Handy–Bessis bounds for a planar rotor in the potential cos φ + 5 cos 2φ − cos 3φ

A planar rotor has H = n² + V in units of its rotational constant, with V = cos φ + 5 cos 2φ − cos 3φ and n = −i d/dφ on functions of period 2π. V has local minima of −5.37 at φ ≈ ±1.75; local maxima of 5.00 at φ = 0 and π. Bound the lowest level, E₀.

Bounds, including derived ones, are rounded outwards (lower ones down, upper ones up). Widths come from the printed numbers, and keep two significant digits.

The lowest state has no node, so cₜ = ∫ψ cos tφ dφ are the moments of a positive measure. For a test function h, (H − E)h = R with
  R = −h″ + (cos φ + 5 cos 2φ − cos 3φ − E)h.
At E = E₀, ∫Rψ dφ = 0. Taking h = cos tφ gives
  −0.5cₜ₊₃ + 2.5cₜ₊₂ + 0.5cₜ₊₁ + [t² − E]cₜ + 0.5cₜ₋₁ + 2.5cₜ₋₂ − 0.5cₜ₋₃ = 0
With c₀ = 1, in terms of E, c₁ and c₂,
  c₃ = −E + c₁ + 5c₂
  c₄ = 1 − 5E + 12c₁ − 2Ec₁ + 25c₂
  c₅ = 10 − 26E + 61c₁ − 10Ec₁ + 138c₂ − 2Ec₂
  c₆ = 50 − 153E + 2E² + 340c₁ − 54Ec₁ + 806c₂ − 20Ec₂
  c₇ = 292 − 954E + 20E² + 2145c₁ − 368Ec₁ + 4E²c₁ + 4978c₂ − 152Ec₂

Their Toeplitz matrix must be positive. Where that fails, some h has R > 0, which the integral above forbids at E₀. At E = −2.5,
  h = 29 − 7 cos φ − 23 cos 2φ + 5 cos 3φ + 3 cos 4φ − cos 5φ
  h″ = 7 cos φ + 92 cos 2φ − 45 cos 3φ − 48 cos 4φ + 25 cos 5φ
  R = 9 − 2 cos φ + 6 cos 2φ − 1.5 cos 3φ + 3.5 cos 4φ − 2 cos 5φ + 4.5 cos 6φ − 4 cos 7φ + 0.5 cos 8φ
R is positive, with minimum 1.0 at φ ≈ ±1.70. As h > 0 too, the local energy E + R/h exceeds E, and E₀ > −2.5 (Barta).
At E = −2.34,
  h = 339.2 − 80 cos φ − 286 cos 2φ + 61.6 cos 3φ + 36 cos 4φ − 11.4 cos 5φ − 1.3 cos 6φ + cos 7φ
  h″ = 80 cos φ + 1144 cos 2φ − 554.4 cos 3φ − 576 cos 4φ + 285 cos 5φ + 46.8 cos 6φ − 49 cos 7φ
  R = 7.928 + 8 cos φ + 9.26 cos 2φ + 6.494 cos 3φ + 6.59 cos 4φ + 5.174 cos 5φ + 4.158 cos 6φ + 4.19 cos 7φ + 2.95 cos 8φ + 3.15 cos 9φ − 0.5 cos 10φ
R is positive, with minimum 0.047 at φ ≈ ±1.17. Also h > 0, so E₀ > −2.34.
At E = −2.1,
  h = −27 + 6 cos φ + 24 cos 2φ − 5 cos 3φ − 3 cos 4φ + cos 5φ
  h″ = −6 cos φ − 96 cos 2φ + 45 cos 3φ + 48 cos 4φ − 25 cos 5φ
  R = 8.8 − 4.4 cos φ + 0.9 cos 2φ − 0.5 cos 3φ + 0.7 cos 4φ + 1.1 cos 5φ − 4.5 cos 6φ + 4 cos 7φ − 0.5 cos 8φ
R is positive, with minimum 2.2 at φ ≈ ±2.16. Here h < 0, so the local energy E + R/h is below E, and E₀ < −2.1.
At E = −2.323,
  h = −323.33 + 78.8 cos φ + 276 cos 2φ − 59 cos 3φ − 34.3 cos 4φ + 11 cos 5φ + 1.3 cos 6φ − cos 7φ
  h″ = −78.8 cos φ − 1104 cos 2φ + 531 cos 3φ + 548.8 cos 4φ − 275 cos 5φ − 46.8 cos 6φ + 49 cos 7φ
  R = 7.80441 + 5.1724 cos φ + 7.748 cos 2φ − 0.027 cos 3φ + 1.8711 cos 4φ − 3.947 cos 5φ − 1.4301 cos 6φ − 6.023 cos 7φ − 2.75 cos 8φ − 3.15 cos 9φ + 0.5 cos 10φ
R is positive, with minimum 0.11 at φ ≈ ±1.57. Here h < 0, so the local energy E + R/h is below E, and E₀ < −2.323.
The table has the best bounds found as more moments are used, each with an exactly checked h. Diagonalization guides the search for E. The interval's width is relative to the first excitation energy, E₁ − E₀ ≈ 0.0863.

moments up to | largest parity block | E₀ | width | seconds
harmonic 4 | 3 | [−5.242, 5.050] | 120 | 0.03
harmonic 6 | 4 | [−3.424, −0.208] | 37 | 0.03
harmonic 8 | 5 | [−2.446, −2.195] | 2.9 | 0.04
harmonic 10 | 6 | [−2.339, −2.325] | 0.16 | 0.05
harmonic 12 | 7 | [−2.3329, −2.3309] | 0.023 | 0.06
harmonic 14 | 8 | [−2.33193, −2.33181] | 0.0014 | 0.07
harmonic 16 | 9 | [−2.3318712, −2.3318682] | 3.5×10⁻⁵ | 0.09
harmonic 20 | 11 | [−2.3318697122, −2.3318697113] | 1.0×10⁻⁸ | 0.1

E₀ is concave in the coefficient of cos φ in V, with slope ⟨cos φ⟩. The same method gives E₀ ≥ −2.303752906 at 0.8 and E₀ ≥ −2.36251256 at 1.2. The chords to E₀ ≤ −2.3318697113 at 1 put ⟨cos φ⟩ in [−0.154, −0.140], and diagonalization gives −0.147.

Let E* be the lowest level for V = 0.5 cos φ + 5 cos 2φ − cos 3φ. With test functions h,
  R = −h″ + (0.5 cos φ + 5 cos 2φ − cos 3φ − E)h
  −0.5cₜ₊₃ + 2.5cₜ₊₂ + 0.25cₜ₊₁ + [t² − E]cₜ + 0.25cₜ₋₁ + 2.5cₜ₋₂ − 0.5cₜ₋₃ = 0
  c₃ = −E + 0.5c₁ + 5c₂
  c₄ = 0.5 − 5E + 9.5c₁ − 2Ec₁ + 24.5c₂
  c₅ = 7.5 − 25.5E + 47.25c₁ − 10Ec₁ + 133c₂ − 2Ec₂
At E = −2.274,
  h = 359.2 − 64 cos φ − 307 cos 2φ + 54.5 cos 3φ + 40 cos 4φ − 11 cos 5φ − 1.8 cos 6φ + cos 7φ
  h″ = 64 cos φ + 1228 cos 2φ − 490.5 cos 3φ − 640 cos 4φ + 275 cos 5φ + 64.8 cos 6φ − 49 cos 7φ
  R = 6.0708 + 3.064 cos φ + 5.007 cos 2φ + 1.883 cos 3φ + 1.335 cos 4φ + 1.786 cos 5φ + 1.3568 cos 6φ + 3.324 cos 7φ + 1.25 cos 8φ + 3.4 cos 9φ − 0.5 cos 10φ
R is positive, with minimum 0.39 at φ ≈ ±1.18. Also h > 0, so E* > −2.274.
At E = −2.258,
  h = −356.4 + 65 cos φ + 307 cos 2φ − 54.3 cos 3φ − 40 cos 4φ + 11 cos 5φ + 1.8 cos 6φ − cos 7φ
  h″ = −65 cos φ − 1228 cos 2φ + 488.7 cos 3φ + 640 cos 4φ − 275 cos 5φ − 64.8 cos 6φ + 49 cos 7φ
  R = 6.1488 + 3.57 cos φ + 3.881 cos 2φ + 0.9406 cos 3φ − 1.145 cos 4φ − 1.462 cos 5φ − 1.4856 cos 6φ − 3.308 cos 7φ − 1.25 cos 8φ − 3.4 cos 9φ + 0.5 cos 10φ
R is positive, with minimum 0.20 at φ ≈ ±1.48. Here h < 0, so the local energy E + R/h is below E, and E* < −2.258.
Moments up to harmonic 20 put E* in [−2.2663751302, −2.2663751296], and E* − E₀ in [0.0654945811, 0.0654945826].